Weighted Anderson clusters for the spin-(½, 5/2) Heisenberg zigzag ladder with unequal legs

Each cell n ∈ ℤ has spins aₙ and bₙ of lengths ½ and 5/2 (ħ = 1), and

H = Σₙ [aₙ·bₙ + bₙ·aₙ₊₁ + 0.25 aₙ·aₙ₊₁ + 1.5 bₙ·bₙ₊₁].

Bound the ground-state energy per cell, e, by sharing each coupling among its copies in a finite cluster, equally and then optimally.

Gaps come from the printed, rounded bounds.

If the translates of K add up to H, then e is at least K's lowest level. All bounds are verified and rounded outwards. On the consecutive sites a₁, b₁, a₂, b₂ (written a₁…b₂), equal shares give

K = (1/2) (a₁·b₁ + a₂·b₂) + b₁·a₂ + (1/4) a₁·a₂ + (3/2) b₁·b₂.

For total spin 1, with a₁ + b₁ and a₁ + b₁ + a₂ of lengths (2, 3/2), (2, 5/2), (3, 5/2) or (3, 7/2), the matrix is [[−209/16, −√14/4, 7√10/20, 0], [−√14/4, −91/8, −27√35/560, 5√7/14], [7√10/20, −27√35/560, −163/14, −3√5/14], [0, 5√7/14, −3√5/14, −1223/112]]. The lowest sectors of K begin at −13.3125 for total spin 0 (2 multiplets), −13.9451 for 1 (4), −11.591 for 2 (4) and −7.880 for 3 (4). So e ≥ −13.946.

The lowest multiplet has ⟨a₁·b₁⟩ = −1.19 and ⟨a₂·b₂⟩ = 1.21. To first order, moving part of a positive coupling to a copy with a higher mean raises the level. Optimizing and rounding gives

K = a₂·b₂ + b₁·a₂ + 0.25 a₁·a₂ + 1.5 b₁·b₂.

For total spin 0, with a₁ + b₁ of length 2 or 3, the matrix is [[−103/8, −√35/16], [−√35/16, −13]]. The lowest sectors of K begin at −13.3125 for total spin 0, −13.0625 for 1, −11.0625 for 2 and −7.5625 for 3. So e ≥ −13.3125.

Matrix-product states of bond dimension χ give e ≤ −10.610 (χ = 2), −10.892 (χ = 4), −10.962 (χ = 8), −11.005 (χ = 16), −11.026 (χ = 32) and −11.031 (χ = 48). For 7 of the 10 clusters tried, picked by their results, the table has the lower bound with equal shares, that level's total spin, and the bound with optimized shares. A gap is the distance to −11.031 as a fraction of |e| ≈ 11.031.

cluster | spins | states | equal shares | total spin | gap | optimized | gap | time
a₁…b₂ | 4 | 144 | −13.946 | 1 | 26% | −13.3125 | 21% | 0.02 s
b₁…b₃ | 5 | 864 | −11.636 | 3/2 | 5.5% | −11.565 | 4.8% | 0.03 s
a₁…b₃ | 6 | 1728 | −12.327 | 2 | 12% | −11.522 | 4.5% | 0.1 s
a₁…a₄ | 7 | 3456 | −12.493 | ½ | 13% | −11.519 | 4.4% | 0.1 s
b₁…b₄ | 7 | 10368 | −11.669 | ½ | 5.8% | −11.471 | 4.0% | 0.3 s
a₁…b₄ | 8 | 20736 | −12.081 | 1 | 9.5% | −11.463 | 3.9% | 1 s
b₁…a₅ | 8 | 20736 | −12.081 | 1 | 9.5% | −11.463 | 3.9% | 1 s

So −11.463 ≤ e ≤ −11.031. The lower bound comes from the row a₁…b₄, by a separate certificate that is not printed. On a₁…a₄ optimizing gains 0.974. With the rest kept equal, reweighting aₙ·bₙ and bₙ·aₙ₊₁ alone recovers 99% of the unrounded gain; aₙ·aₙ₊₁ alone, 1%; bₙ·bₙ₊₁ alone, under 0.1%.

On b₁…a₅, the rounded shares below, listed from left to right, prove e ≥ −11.467. This cluster's −11.463 in the table above uses the shares before rounding. At the optimum, some state of the lowest level gives all copies of a term one mean. The means are uncertified.

term | copies' means at equal shares | new shares | common mean at the optimum | trial state
aₙ·bₙ | −1.29, −1.43, −1.57 | 0.3, 0.43, 0.27 | −0.228 | 0.475
bₙ·aₙ₊₁ | 1.17, 1.10, 1.16, −1.56 | 0.25, 0.43, 0.32, 0 | −0.052 | −0.781
aₙ·aₙ₊₁ | −0.35, −0.33, 0.25 | 0.05, 0.12, 0.08 | −0.419 | −0.386
bₙ·bₙ₊₁ | −7.81, −6.80, −7.55 | 0.39, 0.74, 0.37 | −7.385 | −7.086

Periodic rings have the uncertified energies per cell −7.9595 for 3 cells (above [−11.463, −11.031]) and −11.4281 for 4 (inside).

With coupling J on bₙ·bₙ₊₁, the cluster a₁…b₂ has these rounded best shares. The upper bounds use χ ≤ 16.

J | equal-share bound | shares of aₙ·bₙ | e ≥ | e ≤
0.375 | −4.845 | 0, 1 | −3.937 | −3.389
0.75 | −7.784 | 0, 1 | −6.844 | −5.786
2.25 | −20.276 | 0, 1 | −19.875 | −16.344
3 | −26.694 | 0, 1 | −26.4375 | −21.685